Temple–Kato bounds from the top down for a quadratic-plus-quartic potential in four dimensions

(a) A particle in four dimensions has H = −∇² + V with V = 2r⁴ − r²/2 (ħ²/2m = 1). E₀ < E₁ < … are its levels among radial states. Starting from a crude lower bound on E₂, enclose E₁ and then E₀.
(b) E₀ < E₁ < … are its levels with angular momentum ℓ = 1. The rest is as in (a).
(c) E₀ < E₁ < … are its levels with angular momentum ℓ = 2. The rest is as in (a).

Bounds are rounded outwards (lower ones down, upper ones up), and energy variances are rounded up. Gaps and percentages come from the rounded numbers as printed.

(a) Here ∇²ψ = ψ″ + 3ψ′/r, with weight r³.

The harmonic potential V₀ = 9r² has levels eₙ = 3(4n + 4). Since
  V − V₀ + 34/3 = 2r⁴ − 19r²/2 + 34/3 = 2(r² − 19/8)² + 5/96 ≥ 0
min–max gives E₂ ≥ 36 − 34/3 = 74/3.

Write η for a state's mean energy and σ² for its variance. For χ = (r² − 4/5)φ with φ = e^(−3r²/2), (H − 17)χ = (2r⁶ − 111r⁴/10 + 73r²/5 − 4)φ. Averaging over the normalized φ², ⟨rⁿ⁺²⟩/⟨rⁿ⟩ = (n + 4)/6, so ⟨r²⟩ = 2/3, ⟨r⁴⟩ = 2/3, ⟨r⁶⟩ = 8/9, ⟨r⁸⟩ = 40/27, ⟨r¹⁰⟩ = 80/27 and ⟨r¹²⟩ = 560/81. Then
  ‖χ‖² = ⟨r⁴ − 8r²/5 + 16/25⟩ = 2/3 − 16/15 + 16/25 = 6/25
  (χ, (H − 17)χ) = ⟨2r⁸ − 127r⁶/10 + 587r⁴/25 − 392r²/25 + 16/5⟩ = 80/27 − 508/45 + 1174/75 − 784/75 + 16/5 = 2/27
  ‖(H − 17)χ‖² = ⟨4r¹² − 222r¹⁰/5 + 18161r⁸/100 − 8503r⁶/25 + 7549r⁴/25 − 584r²/5 + 16⟩ = 2240/81 − 1184/9 + 36322/135 − 68024/225 + 15098/75 − 1168/15 + 16 = 916/405
so η₁ = 17 + (2/27)/(6/25) = 1402/81 and σ₁² = (916/405)/(6/25) − (25/81)² < 9.33. As (H − E₁)(H − 74/3) ≥ 0, E₁ ≥ 1402/81 − 9.33/(74/3 − 1402/81) > 16.040.

Now E₁ ≥ 16 serves in Temple's inequality for the lowest level. For ψ = (1 + r²)φ with φ = e^(−3r²/2), (H − 6)ψ = (2r⁶ − 15r⁴/2 + 17r²/2 − 2)φ. With the same moments,
  ‖ψ‖² = ⟨r⁴ + 2r² + 1⟩ = 2/3 + 4/3 + 1 = 3
  (ψ, (H − 6)ψ) = ⟨2r⁸ − 11r⁶/2 + r⁴ + 13r²/2 − 2⟩ = 80/27 − 44/9 + 2/3 + 13/3 − 2 = 29/27
  ‖(H − 6)ψ‖² = ⟨4r¹² − 30r¹⁰ + 361r⁸/4 − 271r⁶/2 + 409r⁴/4 − 34r² + 4⟩ = 2240/81 − 800/9 + 3610/27 − 1084/9 + 409/6 − 68/3 + 4 = 247/162
so η = 6 + (29/27)/3 = 515/81 and σ² = (247/162)/3 − (29/81)² < 0.381. Thus E₀ ≥ 515/81 − 0.381/(16 − 515/81) > 6.318.

Since E₀ ≤ 515/81, also (H − 515/81)(H − E₁) ≥ 0, and χ gives Kato's E₁ ≤ 1402/81 + 9.33/(1402/81 − 515/81) < 18.161.

So 6.318 ≤ E₀ ≤ 6.359, a gap of 0.64% of the zero-point energy (6.37). Numerically (uncertified) E₀ ≈ 6.3412. On the same scale the lower bound misses it by 0.36%, and the upper by 0.28%. The interval 16.040 ≤ E₁ ≤ 18.161, around the numerical 16.7121, is 20% of the numerical spacing.

(b) Writing ψ = rYf(r), with Y a spherical harmonic, makes f a radial function in 6 dimensions, with ∇²f = f″ + 5f′/r and weight r⁵.

The harmonic potential V₀ = 9r² has levels eₙ = 3(4n + 6). Since
  V − V₀ + 34/3 = 2r⁴ − 19r²/2 + 34/3 = 2(r² − 19/8)² + 5/96 ≥ 0
min–max gives E₂ ≥ 42 − 34/3 = 92/3.

For χ = (r² − 6/5)φ with φ = e^(−3r²/2), (H − 22)χ = (2r⁶ − 119r⁴/10 + 97r²/5 − 36/5)φ. Averaging over the normalized φ², ⟨rⁿ⁺²⟩/⟨rⁿ⟩ = (n + 6)/6, so ⟨r²⟩ = 1, ⟨r⁴⟩ = 4/3, ⟨r⁶⟩ = 20/9, ⟨r⁸⟩ = 40/9, ⟨r¹⁰⟩ = 280/27 and ⟨r¹²⟩ = 2240/81. Then
  ‖χ‖² = ⟨r⁴ − 12r²/5 + 36/25⟩ = 4/3 − 12/5 + 36/25 = 28/75
  (χ, (H − 22)χ) = ⟨2r⁸ − 143r⁶/10 + 842r⁴/25 − 762r²/25 + 216/25⟩ = 80/9 − 286/9 + 3368/75 − 762/25 + 216/25 = 8/45
  ‖(H − 22)χ‖² = ⟨4r¹² − 238r¹⁰/5 + 21921r⁸/100 − 12263r⁶/25 + 13693r⁴/25 − 6984r²/25 + 1296/25⟩ = 8960/81 − 13328/27 + 14614/15 − 49052/45 + 54772/75 − 6984/25 + 1296/25 = 8066/2025
so η₁ = 22 + (8/45)/(28/75) = 472/21 and σ₁² = (8066/2025)/(28/75) − (10/21)² < 10.5. As (H − E₁)(H − 92/3) ≥ 0, E₁ ≥ 472/21 − 10.5/(92/3 − 472/21) = 153107/7224 > 21.194.

Now E₁ ≥ 21 serves in Temple's inequality for the lowest level. For f = φ = e^(−5r²/4), (H − 15)f = (2r⁴ − 27r²/4)φ. Averaging over the normalized φ², ⟨rⁿ⁺²⟩/⟨rⁿ⟩ = (n + 6)/5, so ⟨r²⟩ = 6/5, ⟨r⁴⟩ = 48/25, ⟨r⁶⟩ = 96/25 and ⟨r⁸⟩ = 1152/125. Then
  (f, (H − 15)f) = ⟨2r⁴ − 27r²/4⟩ = 96/25 − 81/10 = −213/50
  ‖(H − 15)f‖² = ⟨4r⁸ − 27r⁶ + 729r⁴/16⟩ = 4608/125 − 2592/25 + 2187/25 = 2583/125
so η = 15 − 213/50 = 537/50 and σ² = 2583/125 − (213/50)² = 6291/2500. Thus E₀ ≥ 537/50 − (6291/2500)/(21 − 537/50) = 997/95 > 10.494.

Since E₀ ≤ 537/50, also (H − 537/50)(H − E₁) ≥ 0, and χ gives Kato's E₁ ≤ 472/21 + 10.5/(472/21 − 537/50) < 23.371.

So 10.494 ≤ E₀ ≤ 10.740, a gap of 2.3% of the height above the bottom of the well (10.7). Numerically (uncertified) E₀ ≈ 10.6340. On the same scale the lower bound misses it by 1.3%, and the upper by 0.99%. The interval 21.194 ≤ E₁ ≤ 23.371, around the numerical 22.2543, is 19% of the numerical spacing.

(c) Writing ψ = r²Yf(r), with Y a spherical harmonic, makes f a radial function in 8 dimensions, with ∇²f = f″ + 7f′/r and weight r⁷.

The harmonic potential V₀ = 9r² has levels eₙ = 3(4n + 8). Since
  V − V₀ + 34/3 = 2r⁴ − 19r²/2 + 34/3 = 2(r² − 19/8)² + 5/96 ≥ 0
min–max gives E₂ ≥ 48 − 34/3 = 110/3.

For χ = (r² − 3/2)φ with φ = e^(−3r²/2), (H − 28)χ = (2r⁶ − 25r⁴/2 + 89r²/4 − 10)φ. Averaging over the normalized φ², ⟨rⁿ⁺²⟩/⟨rⁿ⟩ = (n + 8)/6, so ⟨r²⟩ = 4/3, ⟨r⁴⟩ = 20/9, ⟨r⁶⟩ = 40/9, ⟨r⁸⟩ = 280/27, ⟨r¹⁰⟩ = 2240/81 and ⟨r¹²⟩ = 2240/27. Then
  ‖χ‖² = ⟨r⁴ − 3r² + 9/4⟩ = 20/9 − 4 + 9/4 = 17/36
  (χ, (H − 28)χ) = ⟨2r⁸ − 31r⁶/2 + 41r⁴ − 347r²/8 + 15⟩ = 560/27 − 620/9 + 820/9 − 347/6 + 15 = 7/54
  ‖(H − 28)χ‖² = ⟨4r¹² − 50r¹⁰ + 981r⁸/4 − 2385r⁶/4 + 11921r⁴/16 − 445r² + 100⟩ = 8960/27 − 112000/81 + 7630/3 − 2650 + 59605/36 − 1780/3 + 100 = 1565/324
so η₁ = 28 + (7/54)/(17/36) = 1442/51 and σ₁² = (1565/324)/(17/36) − (14/51)² = 8803/867. As (H − E₁)(H − 110/3) ≥ 0, E₁ ≥ 1442/51 − (8803/867)/(110/3 − 1442/51) = 34751/1284 > 27.064.

Now E₁ ≥ 27 serves in Temple's inequality for the lowest level. For f = φ = e^(−4r²/3), (H − 64/3)f = (2r⁴ − 137r²/18)φ. Averaging over the normalized φ², ⟨rⁿ⁺²⟩/⟨rⁿ⟩ = 3(n + 8)/16, so ⟨r²⟩ = 3/2, ⟨r⁴⟩ = 45/16, ⟨r⁶⟩ = 405/64 and ⟨r⁸⟩ = 8505/512. Then
  (f, (H − 64/3)f) = ⟨2r⁴ − 137r²/18⟩ = 45/8 − 137/12 = −139/24
  ‖(H − 64/3)f‖² = ⟨4r⁸ − 274r⁶/9 + 18769r⁴/324⟩ = 8505/128 − 6165/32 + 93845/576 = 42295/1152
so η = 64/3 − 139/24 = 373/24 and σ² = 42295/1152 − (139/24)² = 3653/1152. Thus E₀ ≥ 373/24 − (3653/1152)/(27 − 373/24) > 15.264.

Since E₀ ≤ 373/24, also (H − 373/24)(H − E₁) ≥ 0, and χ gives Kato's E₁ ≤ 1442/51 + (8803/867)/(1442/51 − 373/24) < 29.072.

So 15.264 ≤ E₀ ≤ 15.542, a gap of 1.8% of the height above the bottom of the well (15.5). Numerically (uncertified) E₀ ≈ 15.4248. On the same scale the lower bound misses it by 1.0%, and the upper by 0.76%. The interval 27.064 ≤ E₁ ≤ 29.072, around the numerical 28.0816, is 16% of the numerical spacing.